Weighted cluster bounds for the Hubbard model on a chain with four-rings, hexagons and five sites per cell at n = 1

Spin-½ electrons move on an infinite one-dimensional lattice with sites A, B, C, D and E in each cell. Each cell's bonds, with the far end's cell offset in brackets, are of four types:
  α: A–D, B–D
  β: A–E, B–E
  γ: C–E
  δ: D–E(1), E–D(1)
Coordination numbers are 2 for A and B, 1 for C, 4 for D, and 5 for E.

  H = −Σ_bonds t T_ij + Σ_sites (U/2) q_i²,

with T_ij = Σ_σ (c†_iσ c_jσ + h.c.) and q_i = n_i − 1. Here t = 1 and U = 5. There is n = 1 electron per site, and e is the ground-state energy per site. How well do clusters of 2 to 8 sites, and stars, bound e from below?

Bounds are rounded outwards (lower ones down, upper ones up), and levels are rounded down unless marked “about”. Unless stated otherwise, gaps and percentages come from the printed numbers.

Single bonds. Sharing each site's terms equally among its bonds writes H as a sum of two-site operators h.
  α, 2 per cell (1 = A, 2 = D): h = −T_12 + 1.25 q_1² + 0.625 q_2². With N = 0 to 4 electrons the lowest levels are 1.875, 0.9375 − 0.0625√281 ≥ −0.1102, 0.9375 − 0.0625√1249 ≥ −1.2714, 0.9375 − 0.0625√281 ≥ −0.1102 and 1.875.
  β, 2 per cell (1 = A, 2 = E): h = −T_12 + 1.25 q_1² + 0.5 q_2². The levels are 1.75, 0.875 − 0.125√73 ≥ −0.1931, 0.875 − 0.125√305 ≥ −1.3081, 0.875 − 0.125√73 ≥ −0.1931 and 1.75.
  γ, 1 per cell (1 = C, 2 = E): h = −T_12 + 2.5 q_1² + 0.5 q_2². The levels are 3, 1.5 − √2 ≥ 0.0857, −1, 1.5 − √2 ≥ 0.0857 and 3.
  δ, 2 per cell (1 = D, 2 = E): h = −T_12 + 0.625 q_1² + 0.5 q_2². The levels are 1.125, 0.5625 − 0.0625√257 ≥ −0.4395, 0.5625 − 0.0625√1105 ≥ −1.5151, 0.5625 − 0.0625√257 ≥ −0.4395 and 1.125.
The minima add, so e ≥ [2 × (−1.2714) + 2 × (−1.3081) − 1 + 2 × (−1.5151)]/5 ≥ −1.8379.

Stars. Give each site its own terms and half of each of its bonds. Its neighbours then enter through a single orbital 2, with hopping ½√(Σt²).
  A and B: Σt² = 2 × 1², so h = −√0.5 T_12 + 2.5 q_1², with lowest level 1.25 − 0.25√57 ≥ −0.6375 at N = 2.
  C: Σt² = 1², so h = −0.5 T_12 + 2.5 q_1², with lowest level 1.25 − 0.25√41 ≥ −0.3508 at N = 2.
  D: Σt² = 4 × 1², so h = −T_12 + 2.5 q_1², with lowest level 1.25 − 0.25√89 ≥ −1.1085 at N = 2.
  E: Σt² = 5 × 1², so h = −√1.25 T_12 + 2.5 q_1², with lowest level 1.25 − 0.25√105 ≥ −1.3118 at N = 2.
So e ≥ [2 × (−0.6375) − 0.3508 − 1.1085 − 1.3118]/5 ≥ −0.8093.

Upper bounds come from trial states. Uncorrelated sites, filled at random so as to minimize just the on-site terms, have energy 0. A Hartree–Fock state in a doubled cell (local spins up to 0.46, hardly any net spin) gives e ≤ −0.5010. Matrix-product states of bond dimension 16, 40 and 100 give e ≤ −0.5532, −0.5606 and −0.5633. A gap is the distance from a lower bound to −0.5633, relative to the energy 0.5633 gained over the uncorrelated sites.

Anderson's clusters. Averaging a ground state over the lattice's symmetries keeps its energy and gives equivalent terms equal means. The equivalent sites are A ~ B. So if a cluster operator h has the same total coefficient, for each type of term, as one cell of H, then 5e = ⟨h⟩, which is at least the lowest level λ of h over all sectors of particle number and Sᶻ. Particle–hole symmetry makes a chemical potential unnecessary. A cluster's means refer to the lowest state of h, or to a mixture if there are several. Several clusters (I, II, …) may share h, and then their λ add. In equal sharing, each of them counts once for every symmetric copy that it has per cell. The table gives the lower bound on e when each total is shared equally, and when the shares are optimized. Sites are named by position, so B1 is site B of cell 1.
row | sites | shape | bonds | largest sector | equal weights | optimized | gap | seconds
(a) | A0 C0 E0; A0 D0 E1 | path; path | 1β 1γ; 1α 1δ | 9 | −1.2983 | −1.2535 | 123% | <0.1
(b) | A0 D0 E0; C0 E0 D1 | path; path | 1α 1β; 1γ 1δ | 9 | −1.2443 | −1.2161 | 116% | <0.1
(c) | A0 C0 D0 E0; A0 B0 D0 E1 | path; star | 1α 1β 1γ; 2α 1δ | 36 | −1.2821 | −1.0637 | 89% | 0.1
(d) | A0 C0 D0 E0; A0 D0 E0 E1 | path; path | 1α 1β 1γ; 1α 1β 1δ | 36 | −1.2591 | −1.1135 | 98% | 0.1
(e) | A0 C0 D0 E0 D1 | tree | 1α 1β 1γ 1δ | 100 | −1.0713 | −1.0654 | 89% | <0.1
(f) | A0 B0 C0 D0 E0 D1 | 4-ring, two dangling sites | 2α 2β 1γ 1δ | 400 | −0.8862 | −0.8808 | 56% | 0.2
(g) | A0 B0 C0 D0 E0 C1 E1 | 4-ring, three dangling sites | 2α 2β 2γ 1δ | 1225 | −0.8875 | −0.8805 | 56% | 0.7
(h) | D0 A1 B1 C1 D1 E1 D2 | 4-ring, three dangling sites | 2α 2β 1γ 2δ | 1225 | −0.7195 | −0.7124 | 26% | 0.6
(i) | A0 B0 C0 D0 E0 A1 D1 E1 | 4-ring, two 6-rings, one dangling site | 3α 3β 1γ 2δ | 4900 | −0.7927 | −0.7411 | 32% | 8
(j) | D0 E0 A1 B1 C1 D1 E1 D2 | 4-ring, four dangling sites | 2α 2β 1γ 3δ | 4900 | −0.7275 | −0.6425 | 14% | 4
With equal weights (c), (d), (g), (i) and (j) each lose to some smaller cluster. Optimized, (h) with 7 sites beats every equal-weight row. At equal size, optimized (j) beats (i) despite having fewer bonds.

Number the sites as listed, from 1. Row (a) has bonds β 13, γ 23 in I and α 12, δ 23 in II. Its optimized weights round to
  h on I = −2 T_13 − T_23 + 3.49 q_1² + 2.5 q_2² + 1.46 q_3².
  h on II = −2 T_12 − 2 T_23 + 1.51 q_1² + 2.5 q_2² + 1.04 q_3².
With 0, 1, 2, … electrons the lowest levels are about 7.45, 2.61, −0.80, −2.463, −0.80, 2.61, 7.45 on I; 5.05, 0.26, −3.11, −3.804, −3.11, 0.26, 5.05 on II. The proved minima give e ≥ [−2.4634 − 3.8038]/5 ≥ −1.2535.

Row (c) has bonds α 13, β 14, γ 24 in I and α 13 23, δ 34 in II. Its optimized weights round to
  h on I = −0.57 T_13 − 2 T_14 − T_24 + 5 q_1² + 2.5 q_2² − 0.1 q_3² + 0.79 q_4².
  h on II = −1.43(T_13 + T_23)/2 − 2 T_34 + 2.6 q_3² + 1.71 q_4².
The levels are about 8.19, 2.30, −0.99, −2.519, −2.517, −2.519, −0.99, 2.30, 8.19 on I; 4.31, −0.04, −2.75, −2.801, −2.801, −2.801, −2.75, −0.04, 4.31 on II. The proved minima give e ≥ [−2.5195 − 2.8011]/5 ≥ −1.0642. A separate certificate, not shown, has less rounded coefficients, and its own minima over all particle numbers give −1.0637.

Row (f) has bonds α 14 24, β 15 25, γ 35, δ 56. Its optimized weights round to
  h = −2(T_14 + T_24)/2 − 2(T_15 + T_25)/2 − T_35 − 2 T_56 + 5(q_1² + q_2²)/2 + 2.5 q_3² + 0.57 q_4² + 1.93 q_6² + 2.5 q_5².
The levels are about 12.50, 7.41, 3.23, 0.58, −1.88, −3.39, −4.404, −3.39, −1.88, 0.58, 3.23, 7.41, 12.50. The proved minimum gives e ≥ −4.4039/5 ≥ −0.8808.

Row (j) has bonds α 36 46, β 37 47, γ 57, δ 17 26 78. In its certificate, h is the sum over rows of the coefficient times the average of the operators.
operators | equal share | mean at equal shares (uncertified) | optimized coefficient, rounded
T_ij on δ bonds, total −2:
  T_17, T_78 | 2/3 | 0.83 | −1.4
  T_26 | 1/3 | 0.96 | −0.6
q_i² on D, total 2.5:
  q_1², q_8² | 2/3 | 0.11 | 0
  q_6² | 1/3 | 0.29 | 2.5
q_i² on E, total 2.5:
  q_2² | 1/2 | 0.12 | −0.12
  q_7² | 1/2 | 0.33 | 2.62
The terms that leave no choice add −2(T_36 + T_46)/2 − 2(T_37 + T_47)/2 − T_57 + 5(q_3² + q_4²)/2 + 2.5 q_5².
The levels are about 12.50, 7.74, 3.60, 0.83, −1.23, −2.86, −3.212, −3.212, −3.212, −3.212, −3.212, −2.86, −1.23, 0.83, 3.60, 7.74, 12.50. The proved minimum gives e ≥ −3.2122/5 ≥ −0.6425. Equal weights let ⟨q_7²⟩ exceed ⟨q_2²⟩ by 0.21, and the optimum brings both to about 0.29.

Reweighting (j) gains 0.0850, or 52% of its gap at equal weights. By the unrounded bounds of separate runs, reweighting only q_i² gives 99% of that gain and only T_ij gives 1%.

The gap 0.0792 of (j) splits among the terms of H by the difference of their uncertified means:
term | coefficient per site | mean in the bound | in the best trial state | part of the gap
T_ij on α bonds | −0.4 | 0.785 | 0.763 | 0.009
T_ij on β bonds | −0.4 | 0.577 | 0.628 | −0.020
T_ij on γ bonds | −0.2 | 0.657 | 0.821 | −0.033
T_ij on δ bonds | −0.4 | 0.957 | 0.602 | 0.142
q_i² on A and B | 1 | 0.129 | 0.124 | −0.005
q_i² on C | 0.5 | 0.070 | 0.082 | 0.006
q_i² on D | 0.5 | 0.2189 | 0.2188 | −0.00005
q_i² on E | 0.5 | 0.286 | 0.246 | −0.020

Result: −0.6425 ≤ e ≤ −0.5633, a gap of 14%. The lower bound comes from row (j), as worked above. The best mean-field energy found, −0.5010, is too high by 0.0623 to 0.1415.